Three Coulomb attractions of strengths 4, 3 and 2 between masses 1, 4 and 6

In the 3D continuum (ħ = 1), three particles with masses 1, 4 and 6 have
H = p₁²/2 + p₂²/8 + p₃²/12 − 4/r₁₂ − 3/r₁₃ − 2/r₂₃.
E is the bottom of the spectrum at zero total momentum.

Final and intermediate bounds are rounded outwards (lower ones down, upper ones up), with their coefficients rounded in the safe direction and the minima after the result to the nearest. Gaps come from the printed bounds.

1. Pairs. If the momentum k is conjugate to a separation r, then ak² − g/r is a hydrogen atom, so at least −g²/(4a). A sum of such terms is at least the sum of their minima. If each particle splits its kinetic energy equally among its pairs, they get a = 5/16, 7/24, 5/48, and E ≥ −(16/(5/16) + 9/(7/24) + 4/(5/48))/4 = −1054/35 ≥ −30.12.

2. Pairs at zero total momentum. Each of these momenta is conjugate to its pair's separation, and is squared using p₁ + p₂ + p₃ = 0:
k₁₂ = 0.73p₁ − 0.27p₂, k₁₂² = 0.73p₁² + 0.27p₂² − 0.1971p₃²
k₁₃ = 3p₁/4 − p₃/4, k₁₃² = 3p₁²/4 − 3p₂²/16 + p₃²/4
k₂₃ = 0.46p₂ − 0.54p₃, k₂₃² = −0.2484p₁² + 0.46p₂² + 0.54p₃²
The kinetic energy is at least 0.413k₁₂² + 0.317k₁₃² + 0.158k₂₃², term by term:
p₁²: 0.73·0.413 + (3/4)·0.317 − 0.2484·0.158 ≤ 1/2
p₂²: 0.27·0.413 − (3/16)·0.317 + 0.46·0.158 ≤ 1/8
p₃²: −0.1971·0.413 + (1/4)·0.317 + 0.54·0.158 ≤ 1/12
So E ≥ −(16/0.413 + 9/0.317 + 4/0.158)/4 ≥ −23.12.

3. Local energy. The positive ψ = exp(−3.2r₁₂ − 18r₁₃/7 − 4.8r₂₃) cancels every 1/r, and by Barta's inequality E is at least the least value of
Hψ/ψ = −6.4 − 27/7 − 4.8 − (288/35)·cos θ₁ − 3.84·cos θ₂ − (72/35)·cos θ₃,
where θᵢ is the triangle's angle at i. With unit vectors eᵢ along the opposite sides, taken round the triangle, Σ wᵢ cos θᵢ = w₁w₂w₃(Σ 1/wᵢ² − |Σ eᵢ/wᵢ|²)/2. Here that vector's length is at least 35/72 − 35/288 − 25/96 ≥ 0, so the cosine terms are largest on a line with particle 3 in the middle, where they give 288/35 + 3.84 − 72/35 = 1752/175. So E ≥ −25.07.

4. A trial state. Any state's mean energy bounds E from above. Put r₁₂ = x + y, r₁₃ = x + z, r₂₃ = y + z, with volume r₁₂r₁₃r₂₃ dx dy dz. For the weight exp(−αx − βy − γz), let Π = αβγ. In units of 1/Π³, the overlap (the integral of 1) is 2(α + β + γ)(αβ + αγ + βγ) − 4Π, and the integral of 1/r₁₂ is 2α²β² + (α + β + γ)Π. By parts, ψ = e^(−F) has ⟨p²⟩ = ⟨∇²F⟩/2. Take ψ = exp(−r₁₂/2 − r₁₃/2 − r₂₃).
ψ² has (α, β, γ) = (2, 3, 3), Π = 18 and overlap 2·8·21 − 4·18 = 264. 1/r₁₂ gives 2·6² + 144 = 216, 1/r₁₃ gives 2·6² + 144 = 216 and 1/r₂₃ gives 2·9² + 144 = 306.
Then p₁² gives (1/2)·216 + (1/2)·216 = 216, p₂² gives (1/2)·216 + 306 = 414 and p₃² gives (1/2)·216 + 306 = 414. The kinetic energy is (1/2)·216 + (1/8)·414 + (1/12)·414 = 777/4 and the net attraction is 4·216 + 3·216 + 2·306 = 2124.
Multiplying the exponents by λ gives ⟨H⟩ ≤ 0.73580λ² − 8.0454λ. At λ ≈ 5.467, E ≤ −8.0454²/(4·0.73580) ≤ −21.99.

Result: −23.12 ≤ E ≤ −21.99. Relative to the trial state's total binding, 21.99, the gaps are 37.0% (equal shares), 5.1% (tuned shares) and 14.0% (local energy). A large basis gives −22.05 (uncertified), 1.07 above the lower bound and 0.06 below the upper.

In the trial state at λ = 5.467, ⟨p₁²⟩ ≈ 24.454, ⟨p₂²⟩ ≈ 46.870 and ⟨p₃²⟩ ≈ 46.870. The pair terms of step 2 then average:
12: 0.413·21.268 − 4·4.4730 ≈ −9.11, against the minimum −9.69
13: 0.317·21.270 − 3·4.4730 ≈ −6.68, against the minimum −7.10
23: 0.158·40.796 − 2·6.3368 ≈ −6.23, against the minimum −6.33

Second case. Three particles with masses 1, 4 and 6 have
H = p₁²/2 + p₂²/8 + p₃²/12 − 6/r₁₂ − 1/r₁₃ − 6/r₂₃.

1. Pairs. If each particle splits its kinetic energy equally among its pairs, they get a = 5/16, 7/24, 5/48, and E ≥ −(36/(5/16) + 1/(7/24) + 36/(5/48))/4 = −4062/35 ≥ −116.06.

2. Pairs at zero total momentum.
k₁₂ = 0.93p₁ − 0.07p₂, k₁₂² = 0.93p₁² + 0.07p₂² − 0.0651p₃²
k₁₃ = 0.9p₁ − p₃/10, k₁₃² = 0.9p₁² − 0.09p₂² + p₃²/10
k₂₃ = 0.47p₂ − 0.53p₃, k₂₃² = −0.2491p₁² + 0.47p₂² + 0.53p₃²
The kinetic energy is at least 0.513k₁₂² + 0.0815k₁₃² + 0.204k₂₃², term by term:
p₁²: 0.93·0.513 + 0.9·0.0815 − 0.2491·0.204 ≤ 1/2
p₂²: 0.07·0.513 − 0.09·0.0815 + 0.47·0.204 ≤ 1/8
p₃²: −0.0651·0.513 + 0.1·0.0815 + 0.53·0.204 ≤ 1/12
So E ≥ −(36/0.513 + 1/0.0815 + 36/0.204)/4 ≥ −64.73.

3. Local energy. The positive ψ = exp(−4.8r₁₂ − 6r₁₃/7 − 14.4r₂₃) cancels every 1/r, and by Barta's inequality E is at least the least value of
Hψ/ψ = −14.4 − 3/7 − 43.2 − (144/35)·cos θ₁ − 17.28·cos θ₂ − (72/35)·cos θ₃,
where θᵢ is the triangle's angle at i. With unit vectors eᵢ along the opposite sides, taken round the triangle, Σ wᵢ cos θᵢ = w₁w₂w₃(Σ 1/wᵢ² − |Σ eᵢ/wᵢ|²)/2. Here that vector's length is at least 35/72 − 25/432 − 35/144 ≥ 0, so the cosine terms are largest on a line with particle 3 in the middle, where they give 17.28 + 144/35 − 72/35 = 3384/175. So E ≥ −77.37.

4. A trial state. Take ψ = exp(−r₁₂ − r₁₃/2 − 7r₂₃/2).
ψ² has (α, β, γ) = (3, 9, 8), Π = 216 and overlap 2·20·123 − 4·216 = 4056. 1/r₁₂ gives 2·27² + 4320 = 5778, 1/r₁₃ gives 2·24² + 4320 = 5472 and 1/r₂₃ gives 2·72² + 4320 = 14688.
Then p₁² gives 5778 + (1/2)·5472 = 8514, p₂² gives 5778 + (7/2)·14688 = 57186 and p₃² gives (1/2)·5472 + (7/2)·14688 = 54144. The kinetic energy is (1/2)·8514 + (1/8)·57186 + (1/12)·54144 = 63669/4 and the net attraction is 6·5778 + 5472 + 6·14688 = 128268.
Multiplying the exponents by λ gives ⟨H⟩ ≤ 3.9244λ² − 31.624λ. At λ ≈ 4.029, E ≤ −31.624²/(4·3.9244) ≤ −63.70.

Result: −64.73 ≤ E ≤ −63.70. Relative to the trial state's total binding, 63.70, the gaps are 82.2% (equal shares), 1.6% (tuned shares) and 21.5% (local energy). A large basis gives −63.88 (uncertified).

Since ⟨k²⟩ ≥ ⟨1/r⟩², step 2 also shows that the true ground state has Σ a(⟨1/r⟩ − g/(2a))² ≤ 64.73 − 63.70 = 1.03. Hence
⟨1/r₁₂⟩ lies within √(1.03/0.513) of 6/(2·0.513), so between 4.43 and 7.27; the trial state has 5.74.
⟨1/r₁₃⟩ lies within √(1.03/0.0815) of 1/(2·0.0815), so between 2.57 and 9.69; the trial state has 5.44.
⟨1/r₂₃⟩ lies within √(1.03/0.204) of 6/(2·0.204), so between 12.4 and 17.0; the trial state has 14.6.

Third case. Three particles with masses 1, 4 and 6 have
H = p₁²/2 + p₂²/8 + p₃²/12 − 6/r₁₂ − 4/r₁₃ − 1/r₂₃.

1. Pairs. If each particle splits its kinetic energy equally among its pairs, they get a = 5/16, 7/24, 5/48, and E ≥ −(36/(5/16) + 16/(7/24) + 1/(5/48))/4 = −1572/35 ≥ −44.92.

2. Pairs at zero total momentum.
k₁₂ = 0.64p₁ − 0.36p₂, k₁₂² = 0.64p₁² + 0.36p₂² − 0.2304p₃²
k₁₃ = 0.56p₁ − 0.44p₃, k₁₃² = 0.56p₁² − 0.2464p₂² + 0.44p₃²
k₂₃ = p₂/2 − p₃/2, k₂₃² = −p₁²/4 + p₂²/2 + p₃²/2
The kinetic energy is at least 0.492k₁₂² + 0.363k₁₃² + 0.0739k₂₃², term by term:
p₁²: 0.64·0.492 + 0.56·0.363 − (1/4)·0.0739 ≤ 1/2
p₂²: 0.36·0.492 − 0.2464·0.363 + (1/2)·0.0739 ≤ 1/8
p₃²: −0.2304·0.492 + 0.44·0.363 + (1/2)·0.0739 ≤ 1/12
So E ≥ −(36/0.492 + 16/0.363 + 1/0.0739)/4 ≥ −32.70.

3. Local energy. The positive ψ = exp(−4.8r₁₂ − 24r₁₃/7 − 2.4r₂₃) cancels every 1/r, and by Barta's inequality E is at least the least value of
Hψ/ψ = −14.4 − 48/7 − 1.2 − (576/35)·cos θ₁ − 2.88·cos θ₂ − (48/35)·cos θ₃,
where θᵢ is the triangle's angle at i. With unit vectors eᵢ along the opposite sides, taken round the triangle, Σ wᵢ cos θᵢ = w₁w₂w₃(Σ 1/wᵢ² − |Σ eᵢ/wᵢ|²)/2. Here that vector's length is at least 35/48 − 35/576 − 25/72 ≥ 0, so the cosine terms are largest on a line with particle 3 in the middle, where they give 576/35 + 2.88 − 48/35 = 3144/175. So E ≥ −40.43.

4. A trial state. Take ψ = exp(−5r₁₂/2 − 2r₁₃ − 3r₂₃).
ψ² has (α, β, γ) = (9, 11, 10), Π = 990 and overlap 2·30·299 − 4·990 = 13980. 1/r₁₂ gives 2·99² + 29700 = 49302, 1/r₁₃ gives 2·90² + 29700 = 45900 and 1/r₂₃ gives 2·110² + 29700 = 53900.
Then p₁² gives (5/2)·49302 + 2·45900 = 215055, p₂² gives (5/2)·49302 + 3·53900 = 284955 and p₃² gives 2·45900 + 3·53900 = 253500. The kinetic energy is (1/2)·215055 + (1/8)·284955 + (1/12)·253500 = 1314175/8 and the net attraction is 6·49302 + 4·45900 + 53900 = 533312.
Multiplying the exponents by λ gives ⟨H⟩ ≤ 11.751λ² − 38.148λ. At λ ≈ 1.623, E ≤ −38.148²/(4·11.751) ≤ −30.96.

Result: −32.70 ≤ E ≤ −30.96. Relative to the trial state's total binding, 30.96, the gaps are 45.1% (equal shares), 5.6% (tuned shares) and 30.6% (local energy). A large basis gives −31.22 (uncertified).

In the trial state at λ = 1.623, ⟨p₁²⟩ ≈ 40.521, ⟨p₂²⟩ ≈ 53.692 and ⟨p₃²⟩ ≈ 47.765. The pair terms of step 2 then average:
12: 0.492·34.258 − 6·5.7237 ≈ −17.49, against the minimum −18.29
13: 0.363·30.479 − 4·5.3287 ≈ −10.25, against the minimum −11.02
23: 0.0739·40.598 − 6.2575 ≈ −3.26, against the minimum −3.38